The fifth electron miniband of a GaAs/AlGaAs superlattice with eight layers in 24.2 nm

At zero in-plane momentum, an electron's envelope u(z) has H = −(d/dz) p (d/dz) + V, with p = (38.1/m) meV nm² for a relative mass m. These model layers repeat without end:

layer | material | d (nm) | V (meV) | m
1 | Al0.4Ga0.6As | 1.5 | 330 | 0.1
2 | GaAs | 4 | 0 | 0.067
3 | Al0.4Ga0.6As | 1 | 330 | 0.1
4 | GaAs | 4 | 0 | 0.067
5 | Al0.4Ga0.6As | 2.5 | 330 | 0.1
6 | GaAs | 5 | 0 | 0.067
7 | Al0.4Ga0.6As | 1.2 | 330 | 0.1
8 | GaAs | 5 | 0 | 0.067

Enclose miniband 5 for all Bloch vectors, in meV.

All bounds are rounded outwards (lower ones down, upper ones up). Widths, gaps and percentages come from the printed bounds.

A free (Neumann) cut lets u jump, so it can only lower the levels. A hard (Dirichlet) one forces u = 0, and can only raise them. Neither leaves any dependence on the Bloch vector. Cutting all eight interfaces leaves boxes with levels V + p(jπ/d)², from j = 0 if free and j = 1 if hard. Here p ≈ 381.0, 568.7, 381.0, 568.7, 381.0, 568.7, 381.0, 568.7 and pπ²/d² ≈ 1671, 350.8, 3760, 350.8, 601.7, 224.5, 2611, 224.5. Rounded outwards, the free levels start 0, 0, 0, 0, 224, 224 and the hard ones 225, 225, 351, 351, 898, 898.

Cutting through the middles of layers 1, 3, 5 and 7 leaves four wells.

between layers | lowest free levels ≥ | lowest hard levels ≤
1 and 3 | 63.4, 342.7 | 177.1, 728.1
3 and 5 | 71.7, 340.9 | 157.5, 646.0
5 and 7 | 59.7, 266.5 | 111.5, 455.5, 1038.5
7 and 1 | 53.3, 259.8, 676.1 | 123.1, 502.5

Sorted, these put miniband 5 in [259.8, 455.5] and miniband 6 above 266.5, which doesn't separate them.

Each level is certified by a count. A layer's solution with end values u and w gives ⟨H − E⟩ = a(u² + w²) − 2buw, where q = √(|E − V|/p), a = pq cot qd and b = pq/sin qd (hyperbolic if E < V). Adding these forms gives an exact Schur complement, a cyclic matrix in which neighbouring interfaces couple by −b (the last by +b if u is antiperiodic). So the levels below E number Σ ⌊qd/π⌋, over layers with E > V, plus that matrix's negative pivots (Wittrick–Williams).

By Floquet theory the bottom of miniband 5 is the fifth periodic level. At E = 284.9, with p and q unrounded in the later columns:

layer | E − V | q | qd | a | b
1 | −45.1 | 0.3441 | 0.516 | 276.159 | 243.066
2 | 284.9 | 0.7078 | 2.831 | −1255.144 | 1318.103
3 | −45.1 | 0.3441 | 0.344 | 395.916 | 373.586
4 | 284.9 | 0.7078 | 2.831 | −1255.144 | 1318.103
5 | −45.1 | 0.3441 | 0.860 | 188.251 | 135.113
6 | 284.9 | 0.7078 | 3.539 | 958.706 | −1039.773
7 | −45.1 | 0.3441 | 0.413 | 335.338 | 308.656
8 | 284.9 | 0.7078 | 3.539 | 958.706 | −1039.773

From the interface before layer 1, the diagonal is 1234.865, −978.985, −859.228, −859.228, −1066.893, 1146.957, 1294.044, 1294.044 and the corner entry 1039.773. These rounded entries have pivots 1235, −1027, 833, −1027, 625, 1118, 327, 0.61, of the same signs as the exact ones, so the count is 2 + 2 = 4 and the bottom is above 284.9.

The top of miniband 5 is the fifth antiperiodic level. At E = 299.4:

layer | E − V | q | qd | a | b
1 | −30.6 | 0.2834 | 0.425 | 269.119 | 246.508
2 | 299.4 | 0.7256 | 2.902 | −1692.205 | 1741.784
3 | −30.6 | 0.2834 | 0.283 | 391.146 | 375.947
4 | 299.4 | 0.7256 | 2.902 | −1692.205 | 1741.784
5 | −30.6 | 0.2834 | 0.708 | 177.086 | 140.359
6 | 299.4 | 0.7256 | 3.628 | 780.267 | −882.651
7 | −30.6 | 0.2834 | 0.340 | 329.647 | 311.462
8 | 299.4 | 0.7256 | 3.628 | 780.267 | −882.651

From the interface before layer 1, the diagonal is 1049.386, −1423.086, −1301.059, −1301.059, −1515.119, 957.353, 1109.914, 1109.914 and the corner entry −882.651. These rounded entries have pivots 1049, −1481, 747, −1490, 521, 920, 263, −0.63, of the same signs as the exact ones, so the count is 2 + 3 = 5 and the top is below 299.4.

Bisecting on the same count gives the levels for each choice of cut:

cut at | bottom ≥ | top ≤ | excess over the last row's width | time
every interface | 224 | 898 | 4587% | –
every barrier | 259.8 | 455.5 | 1261% | 1.2 s
middle of layer 1 only | 273.0 | 311.8 | 170% | 0.1 s on average
middle of layer 2 only | 159 | 353 | 1249% | –
middle of layer 3 only | 284.60 | 299.94 | 6.7% | –
middle of layer 4 only | 162 | 353 | 1228% | –
middle of layer 5 only | 278.5 | 306.9 | 97% | –
middle of layer 6 only | 149 | 314 | 1047% | –
middle of layer 7 only | 284.4 | 352.8 | 376% | –
middle of layer 8 only | 152 | 320 | 1068% | –
no cut | 284.96 | 299.34 | – | 0.2 s

The free cut in layer 1 loses about 12 at the bottom. Adding γu² just after it and subtracting γu² just before it changes nothing in the uncut crystal, but makes the bound 281.44 at γ = −84, 284.95 at γ = −170 and 245.70 at γ = −340 meV nm. These γ are chosen from the uncut crystal's edge state, as about half, once and twice its p(du/dz)/u ≈ −168 there.

With no cut, the bottom is also at most 284.97 and the top at least 299.33, so the width lies in [14.36, 14.38]. Miniband 4 ends in [149.45, 149.46], so the gap below lies in [135.50, 135.52]. Miniband 6 starts in [352.71, 352.72], so the gap above lies in [53.37, 53.39].